O(8) quantum rotors on the nbo net

Each site of the infinite nbo net (the face and edge centres of a cubic lattice, with square-planar bonds) has a unit vector n with 8 components, whose squared angular momentum L² has levels l(l + 6). A site has 4 neighbours.
H = ½ Σ L_i² − 5 Σ_⟨ij⟩ n_i·n_j.
Bound the ground-state energy per site, e.

Bounds are rounded outwards (lower ones down, upper ones up). Gaps come from the printed bounds.

Write the coupling as −10n·γn, where the matrix γ has 1/4 on bonds. Then −1 ≤ γ ≤ 1, and dropping L² gives e ≥ −10. Next give each bond the share |γ_ij| of its ends' kinetic energy. Its ground state is rotation invariant, and there it is |γ_ij| times the pendulum L² − 20 cos θ, with cos θ = n_i·n_j, which is tridiagonal on the zonal harmonics C_l, since cos θ C_l = ((l + 6)C_(l+1) + l C_(l−1))/(2l + 6). Its off-diagonal entries are negative, so putting any positive numbers in place of the C_l bounds it by the least ratio of a row's value to its C_l. Successive ratios C_l/C_(l−1) = 0.281, 0.212, 0.168, 0.183, 1, 1, … give at least −5.62. The shares add up to ½ per site, so e ≥ −2.810.

Completing a square gives L_i² ≥ div F_i − F_i² for any tangent field F_i. For a matrix B = b(γ), let F_i be the part of (Bn)_i tangent to the sphere, and s = n_i·(Bn)_i. Then L_i² ≥ 7(B_ii − s) + s² − (Bn)_i², and s² − 7s ≥ −49/4. What is left of H is a quadratic form in unit vectors, which its extreme eigenvalue bounds, so
e ≥ (7/2) tr b − 49/8 − ½ max(b² + 20γ),
with the trace taken per site and the maximum over −1 ≤ γ ≤ 1. Closed walks give tr γ² = 4/4² = 1/4, tr γ⁴ = 28/4⁴ and tr γ⁶ = 248/4⁶, while tr γ = tr γ³ = tr γ⁵ = 0.
b = 4.56 − 2.19γ has tr b = 4.56 and b² + 20γ = 20.7936 + 0.0272γ + 4.7961γ² ≤ 25.617, so e ≥ −2.974.
b = 4.68 − 2.35γ − 0.85γ² has tr b = 4.4675 and b² + 20γ = 21.9024 − 1.996γ − 2.4335γ² + 3.995γ³ + 0.7225γ⁴ ≤ 22.191, so e ≥ −1.585.
b = 4.64 − 2.15γ − 0.8γ² − 0.45γ³ has tr b = 4.44 and b² + 20γ = 21.5296 + 0.048γ − 2.8015γ² − 0.736γ³ + 2.575γ⁴ + 0.72γ⁵ + 0.2025γ⁶ ≤ 21.538, so e ≥ −1.354.
The spherical model's b = √(20 − 20γ) has tr b ≥ 4.3018 by Gauss quadrature, so e ≥ −1.069, which is the spin-wave energy less 49/8.

From above, independent rotors with |ψ|² = exp(κ cos θ) have ⟨cos θ⟩ = m(κ) = I₄(κ)/I₃(κ) and energy (7/8)κm − 10m². At κ = 4.1, m = 0.4320 and e ≤ −0.316. Let h = 20γn. The Jastrow state |ψ|² = exp(½β Σ n·h) has, by parts, the energy ((7/8)β − ½)⟨n·h⟩. Take β = 0.23. Given the neighbours, n·h has the mean |h|m(β|h|). As m(x)/x falls, |h| ≤ 20, and ⟨h²⟩ ≥ 100 by Griffiths' inequality, ⟨n·h⟩ ≥ 5m(4.6) ≥ 2.340, and e ≤ −0.699. Let |ψ|² be the distribution of the directions of Gaussian vectors, each component with covariance R = (20 + 0.6 − 20γ)^(−1/2), plus 0.0026 in every entry. Their correlation ρ ≥ 0.17128 across bonds gives ⟨n_i·n_j⟩ = (1225π/4096)ρ ₂F₁(½, ½; 5; ρ²) ≥ 0.16116. The kinetic energy is ⅛ of the Fisher information under rotations, which forgetting the lengths can't raise. So it is at most 7(R_ii (R⁻¹)_ii − 1) ≤ 0.82004, and e ≤ 0.82004 − 10 × 0.16116 ≤ −0.791.

The table collects the lower bounds, by the degree of b. Gaps to −0.791 are relative to the best trial state's |e|, 0.791.
method | e ≥ | gap | seconds
single bonds | −2.810 | 255% | –
degree 1 | −2.974 | 276% | 0.008
degree 2 | −1.585 | 100% | 0.01
degree 3 | −1.354 | 71% | 0.01
degree 5 | −1.142 | 44% | 0.02
degree 8 | −1.089 | 38% | 0.07
square root | −1.069 | 35% | 0.1
So −1.069 ≤ e ≤ −0.791. Second-order perturbation theory gives −(2 × 25)/56 ≈ −0.893, which isn't excluded. Spin waves give −10 + 7/2 × 4.302 ≈ 5.06, above a trial state.

With the coupling scaled, and the better lower bound's gap relative to the size of the upper bound:
factor | e ≥ (bonds) | e ≥ (square root) | e ≤ | state | gap
1/8 | −0.05550 | −0.01595 | −0.01386 | Jastrow | 15%
1/4 | −0.2184 | −0.0638 | −0.0544 | Jastrow | 17%
1/2 | −0.826 | −0.255 | −0.204 | Jastrow | 25%
2 | −8.35 | −4.84 | −3.79 | Gaussian | 28%
4 | −21.94 | −16.02 | −14.47 | product | 11%
16 | −119.94 | −105.90 | −103.11 | product | 2.7%